Weighted clusters for the SU(3) Heisenberg model on the line graph of the sodalite net, J = (1, 1)

SU(3) spins, each with three colours, sit on the infinite line graph of the sodalite net (a site on each of its bonds, with two sites joined if those bonds meet). Its 3D cell has twelve sites (A1 to A12), and A6(1,0,0) is A6 shifted by (1,0,0) cells. Each cell's 36 bonds form two symmetry classes:
class 1, J₁ = 1: A1–A3, A1–A5, A1–A6, A1–A10, A2–A3, A2–A7, A2–A10, A2–A11, A3–A6(1,0,0), A3–A7(0,−1,0), A4–A7, A4–A8, A4–A9, A4–A11, A5–A9(0,−1,0), A5–A10(0,0,1), A5–A12, A6–A8(−1,−1,−1), A6–A12, A7–A8(0,0,−1), A8–A12, A9–A11(−1,0,0), A9–A12, A10–A11(−1,−1,−1) (making a connected net)
class 2, J₂ = 1: A1–A2, A1–A12, A2–A4, A3–A8(0,−1,−1), A3–A10, A4–A12, A5–A6, A5–A11(−1,−1,0), A6–A7(−1,−1,0), A7–A11, A8–A9, A9–A10(0,1,1) (making squares)
H = Σ J Pᵢⱼ counts each bond once. Pᵢⱼ swaps two sites' colours. Bound the ground-state energy per site, e.

Bounds are rounded outwards (lower ones down, upper ones up), and a tiny safety margin can shift even round values. Unless stated otherwise, gaps and percentages come from the printed numbers.

Let p₁, p₂ be the means of ⟨P⟩ over each class. Then e = 2p₁ + p₂. The contents of Young diagrams with at most three rows show 4p₁ + 2p₂ ≥ −2 on a six-arm star (A1, A2, A3, A5, A6, A10, A12). Multiplying by 0.5 gives e ≥ −1.0000.

Any state bounds e from above. These repeat a unit along the given cell vectors, perhaps with commuting or disjoint gates on top, so that interval arithmetic can evaluate them on the infinite lattice.
optimized unit | repeated by | e ≤
twelve unentangled spins | (1,0,0) (0,1,0) (0,0,1) | 0.3334
two 10-site and one 4-site cluster | (1,1,0) (1,0,1) (0,1,1) | −0.2523
two 10-site and one 4-site cluster joined by six 3-site gates | (1,1,2) (1,0,0) (0,1,0) | −0.3731

For Anderson's cluster bound, spread one cell's total couplings, 24 for p₁ and 12 for p₂, over the matching terms in a cluster, to make an operator W. Averaged over its symmetry copies, ⟨W⟩ = 12e in the ground state, so e ≥ λ/12 for its lowest eigenvalue λ. The weights can be tuned, and other terms added with weights that cancel over equivalent places, since neither changes that average. These are five of 38 clusters tried with tuned weights, each the best trade-off of bound and simplicity in its size range, except IV, picked as a weaker contrast:
I, a tetrahedron: A1, A2, A3, A10
II, A1 with its six neighbours: A1, A2, A12, A3, A5, A6, A10
III, A1 with its six neighbours and one further site: A1, A2, A12, A4, A3, A5, A6, A10
IV, a class-2 bond with six of its eight neighbours: A1, A2, A4, A12, A5, A6, A7, A11
V, a triangle with seven of its ten neighbours and one further site: A1, A2, A10, A3, A4, A12, A9, A6, A7, A5, A11

The table has certified lower bounds on e, with the number of free weights in brackets. The gap is from a row's best bound to the best trial state's energy, relative to 1.3731, that state's depth below the infinite-temperature energy 1.
cluster | sites | bonds by class | equal weights | tuned weights | added pair terms | added three-site terms | gap | seconds
I | 4 | 4+2 | −1.0001 | none free | none free | none free | 46% | <0.1
II | 7 | 8+4 | −1.0001 | −0.7501 (2) | none free | −0.7313 (4) | 26% | 0.2
III | 8 | 8+6 | −1.1030 | −0.7501 (3) | −0.7501 (5) | −0.7303 (12) | 26% | 0.7
IV | 8 | 8+6 | −1.1121 | −1.0000 (2) | none free | −1.0000 (3) | 46% | 0.4
V | 11 | 14+7 | −1.0768 | −0.7415 (10) | −0.7374 (23) | not run | 27% | 12
On III, tuned weights close 48% of the gap from −1.1030, added pair terms none and added three-site terms 2.7%. The 7 sites of II beat the 8 of IV by 0.2687.

Number the sites of V from 1 to 11. Each row's terms share its weight evenly.
for | terms | equal weight | mean in a ground state of that W | tuned weight
p₁ | 1–3, 2–3 | 24/7 | −0.217 | 5.951
p₁ | 1–4, 2–4 | 24/7 | −0.217 | 5.951
p₁ | 1–8, 2–9 | 24/7 | −0.640 | 4.505
p₁ | 1–10, 2–11 | 24/7 | −0.640 | 4.505
p₁ | 5–7, 6–7 | 24/7 | −0.921 | 0.206
p₁ | 5–9, 6–8 | 24/7 | 0.157 | 1.441
p₁ | 5–11, 6–10 | 24/7 | 0.157 | 1.441
p₂ | 1–2 | 12/7 | 0.314 | 4.554
p₂ | 1–6, 2–5 | 24/7 | 0.318 | 4.729
p₂ | 3–4 | 12/7 | −1.000 | 1.275
p₂ | 5–6 | 12/7 | −0.841 | 0.035
p₂ | 8–10, 9–11 | 24/7 | −1.000 | 1.407
Equal weights let p₁ be −0.921 on 5–7 but 0.157 on the equivalent 5–11. Tuning gives these two terms the weights 0.10 and 0.72, and both means become −0.233 in a mixture of the tuned W's lowest states. For the Young diagrams [5,3,3], [4,4,3], [5,4,2], [6,3,2], [7,2,2], W's lowest levels are −8.8978, −8.8976, −8.8513, −8.8166, −8.6128, and no other sector goes below the least of them. With these rounded weights, interval Cholesky factorization proves W ≥ −8.8979, so e ≥ −0.7415.

That optimum still tells apart operators that the lattice makes equivalent. Added terms equalize the sets (a), (b) and (c) in turn, each the best of up to four tried, using ten of the 13 further free weights.
set | added terms | mean just before its turn | weight
(a) | P on 1–7, 2–7 | 0.493 | −0.076
(a) | P on 1–9, 2–8 | 0.418 | 0.297
(a) | P on 1–11, 2–10 | 0.418 | 0.296
(a) | P on 3–5, 3–6 | 0.347 | −0.039
(a) | P on 4–5, 4–6 | 0.347 | −0.038
(a) | P on 5–8, 6–9 | 0.385 | −0.22
(a) | P on 5–10, 6–11 | 0.384 | −0.22
(b) | P on 3–10, 3–11 | 0.414 | 0.041
(b) | P on 4–8, 4–9 | 0.414 | 0.042
(b) | P on 7–10, 7–11 | 0.297 | −0.083
(c) | P on 3–8, 3–9 | 0.437 | 0.042
(c) | P on 4–10, 4–11 | 0.436 | 0.041
(c) | P on 7–8, 7–9 | 0.277 | −0.083
The twelve earlier weights are now 5.928, 5.928, 4.564, 4.564, 0.24, 1.388, 1.388, 4.597, 4.751, 1.24, 0.05, 1.362. With this rounding, W ≥ −8.8559, so e ≥ −0.7380, a gain of 0.0035. With unrounded weights, the three steps bring 75%, 7% and 18% of the gain. The table's −0.7374 comes from a separate certificate, with all 23 free weights tuned to seven decimals.

The best lower bound is the table's entry for III with added three-site terms, whose certificate isn't printed. So −0.7303 ≤ e ≤ −0.3731, which is 0.7065 to 1.0637 below the unentangled state's 0.3334.
uncertified mean | optimum of cluster III | best trial state | difference × coefficient in e
p₁ | −0.2545 | −0.1118 | 0.2854
p₂ | −0.2213 | −0.1496 | 0.0717
The last column adds up to 0.3571, which differs from cluster III's gap of 0.3572 owing to rounding.

Retuning cluster II, without added terms, at other values of J₂ gives these bounds, beside its uncertified means:
J₂ | e ≥ | p₁ | p₂
0.25 | −0.8525 | −0.48 | 0.39
0.5 | −0.7758 | −0.44 | 0.22
0.75 | −0.7417 | −0.39 | 0.05
1.25 | −0.8623 | −0.10 | −0.53
1.5 | −1.0177 | 0.03 | −0.71
2 | −1.4347 | 0.19 | −0.91
Used as a trial state at another J₂, the original ground state has energy e + (p₂)(J₂ − 1), which can't be below that row's bound. Since e ≤ −0.3731, J₂ = 0.25 gives p₂ ≤ (−0.8525 + 0.3731)/(−0.75) ≤ 0.640.